A Jastrow factor for the transverse-field Ising model on a graph of seven sites and seven bonds

Each site has a spin ½ with Pauli matrices X, Y, Z, and a string is a product of these. Enclose the lowest eigenvalue E₀ of
  (a) H = −2Z₁Z₂ − 2Z₁Z₃ − Z₂Z₄ − 2Z₃Z₅ − 2Z₄Z₆ − Z₄Z₇ − 2Z₅Z₇ − X₁ − 3X₂ − X₃ − X₄ − X₅ − 3X₆ − 3X₇
  (b) H = Z₁Z₂ + Z₁Z₃ + Z₂Z₄ + Z₃Z₅ + 2Z₄Z₆ + Z₄Z₇ + Z₅Z₇ − 2X₁ − 3X₂ − 3X₃ − 2X₄ − 2X₅ − 2X₆ − 3X₇

Bounds are rounded outwards (lower ones down, upper ones up). Percentages come from the rounded numbers as printed.

(a) Call a bond broken if its ZZ term is positive, and let ψ be the product of a factor x for each broken bond. No off-diagonal element of H is positive, so the least value of Hψ/ψ is a lower bound (Barta). Flipping a spin multiplies ψ by x for each of its bonds that breaks, and by 1/x for each that heals. Divide the size of each ZZ coupling into shares for its first and second site. Then Hψ/ψ is a sum over sites of a field term, the coefficient of X times those factors, and a bond term, the shares of the broken bonds minus those of the others. Each site can be minimized separately. Take
bond | x | shares of its two sites
1–2 | 3/5 | 1/4, 7/4
1–3 | 1/2 | 5/4, 3/4
2–4 | 4/5 | 3/4, 1/4
3–5 | 1/2 | 3/4, 5/4
4–6 | 3/5 | 1/2, 3/2
4–7 | 4/5 | 1/4, 3/4
5–7 | 3/5 | 1/4, 7/4
Each line names a site's bonds, and gives its field term plus its bond term for every pattern, in binary order with 1 for broken (00, 01, 10, 11 for two bonds):
  site 1 (1–2, 1–3), x = (3/5, 1/2), shares (1/4, 5/4): −3/10 − 3/2, −6/5 + 1, −5/6 − 1, −10/3 + 3/2; least −11/6
  site 2 (1–2, 2–4), x = (3/5, 4/5), shares (7/4, 3/4): −36/25 − 5/2, −9/4 − 1, −4 + 1, −25/4 + 5/2; least −197/50
  site 3 (1–3, 3–5), x = (1/2, 1/2), shares (3/4, 3/4): −1/4 − 3/2, −1, −1, −4 + 3/2; least −5/2
  site 4 (2–4, 4–6, 4–7), x = (4/5, 3/5, 4/5), shares (1/4, 1/2, 1/4): −48/125 − 1, −3/5 − 1/2, −16/15, −5/3 + 1/2, −3/5 − 1/2, −15/16, −5/3 + 1/2, −125/48 + 1; least −77/48
  site 5 (3–5, 5–7), x = (1/2, 3/5), shares (5/4, 1/4): −3/10 − 3/2, −5/6 − 1, −6/5 + 1, −10/3 + 3/2; least −11/6
  site 6 (4–6), x = (3/5), shares (3/2): −9/5 − 3/2, −5 + 3/2; least −7/2
  site 7 (4–7, 5–7), x = (4/5, 3/5), shares (3/4, 7/4): −36/25 − 5/2, −4 + 1, −9/4 − 1, −25/4 + 5/2; least −197/50
So E₀ ≥ −11/6 − 197/50 − 5/2 − 77/48 − 11/6 − 7/2 − 197/50 ≥ −19.1509.

For an upper bound, take these blocks side by side (unnormalized, with Z = 1 on ↑):
  |↑↑⟩ + |↑↓⟩ + 3|↓↑⟩ + 7|↓↓⟩ on sites 1 and 2, with ⟨X₁⟩ = 1/3, ⟨Z₁⟩ = −14/15, ⟨X₂⟩ = 11/15, ⟨Z₂⟩ = −2/3, ⟨Z₁Z₂⟩ = 2/3
  |↑↓⟩ + |↓↑⟩ + 7|↓↓⟩ on sites 3 and 5, with ⟨X₃⟩ = ⟨X₅⟩ = 14/51, ⟨Z₃⟩ = ⟨Z₅⟩ = −49/51, ⟨Z₃Z₅⟩ = 47/51
  |↑↑⟩ + |↑↓⟩ + 2|↓↑⟩ + 4|↓↓⟩ on sites 4 and 6, with ⟨X₄⟩ = ⟨Z₄Z₆⟩ = 6/11, ⟨Z₄⟩ = −9/11, ⟨X₆⟩ = 9/11
  |↑⟩ + 2|↓⟩ on site 7, with ⟨X₇⟩ = 4/5, ⟨Z₇⟩ = −3/5
A term's mean is the product of its parts' means in the blocks. This gives ⟨H⟩ = −2·(2/3) − 2·(−14/15)·(−49/51) − (−2/3)·(−9/11) − 2·(47/51) − 2·(6/11) − (−9/11)·(−3/5) − 2·(−49/51)·(−3/5) − 1/3 − 3·(11/15) − 14/51 − 6/11 − 14/51 − 3·(9/11) − 3·(4/5) ≤ −16.7325.

Hence −19.1509 ≤ E₀ ≤ −16.7325, a gap of 14% of the trial energy's depth below the spectrum's mean (at 0). Numerically (uncertified) E₀ ≈ −16.9473, so the lower bound has 91% of the slack.

(b) Take
bond | x | shares of its two sites
1–2 | 4/5 | 1/2, 1/2
1–3 | 4/5 | 1/4, 3/4
2–4 | 4/5 | 3/4, 1/4
3–5 | 4/5 | 1/2, 1/2
4–6 | 2/3 | 5/4, 3/4
4–7 | 4/5 | 1/4, 3/4
5–7 | 4/5 | 1/2, 1/2
The site terms are
  site 1 (1–2, 1–3), x = (4/5, 4/5), shares (1/2, 1/4): −32/25 − 3/4, −2 − 1/4, −2 + 1/4, −25/8 + 3/4; least −19/8
  site 2 (1–2, 2–4), x = (4/5, 4/5), shares (1/2, 3/4): −48/25 − 5/4, −3 + 1/4, −3 − 1/4, −75/16 + 5/4; least −55/16
  sites 3 (1–3, 3–5) and 7 (4–7, 5–7), x = (4/5, 4/5), shares (3/4, 1/2): −48/25 − 5/4, −3 − 1/4, −3 + 1/4, −75/16 + 5/4; least −55/16
  site 4 (2–4, 4–6, 4–7), x = (4/5, 2/3, 4/5), shares (1/4, 5/4, 1/4): −64/75 − 7/4, −4/3 − 5/4, −48/25 + 3/4, −3 + 5/4, −4/3 − 5/4, −25/12 − 3/4, −3 + 5/4, −75/16 + 7/4; least −47/16
  site 5 (3–5, 5–7), x = (4/5, 4/5), shares (1/2, 1/2): −32/25 − 1, −2, −2, −25/8 + 1; least −57/25
  site 6 (4–6), x = (2/3), shares (3/4): −4/3 − 3/4, −3 + 3/4; least −9/4
So E₀ ≥ −19/8 − 55/16 − 55/16 − 47/16 − 57/25 − 9/4 − 55/16 = −20.155.

For an upper bound, take these blocks side by side:
  4|↑↑⟩ + 5|↑↓⟩ + 5|↓↑⟩ + 4|↓↓⟩ on sites 1 and 2, with ⟨X₁⟩ = ⟨X₂⟩ = 40/41, ⟨Z₁⟩ = ⟨Z₂⟩ = 0, ⟨Z₁Z₂⟩ = −9/41
  4|↑↑↑⟩ + 5|↑↑↓⟩ + 6|↑↓↑⟩ + 5|↑↓↓⟩ + 5|↓↑↑⟩ + 6|↓↑↓⟩ + 5|↓↓↑⟩ + 4|↓↓↓⟩ on sites 3, 5 and 7, with ⟨X₃⟩ = ⟨X₇⟩ = 50/51, ⟨Z₃⟩ = ⟨Z₇⟩ = 0, ⟨X₅⟩ = 49/51, ⟨Z₃Z₅⟩ = ⟨Z₅Z₇⟩ = −10/51
  2|↑↑⟩ + 3|↑↓⟩ + 3|↓↑⟩ + 2|↓↓⟩ on sites 4 and 6, with ⟨X₄⟩ = ⟨X₆⟩ = 12/13, ⟨Z₄⟩ = 0, ⟨Z₄Z₆⟩ = −5/13
This gives ⟨H⟩ = −9/41 − 10/51 + 2·(−5/13) − 10/51 − 2·(40/41) − 3·(40/41) − 3·(50/51) − 2·(12/13) − 2·(49/51) − 2·(12/13) − 3·(50/51) ≤ −17.7551.

Hence −20.155 ≤ E₀ ≤ −17.7551, a gap of 14% of the trial energy's depth below the spectrum's mean (at 0). Numerically E₀ ≈ −18.0990, so the lower bound has 86% of the slack.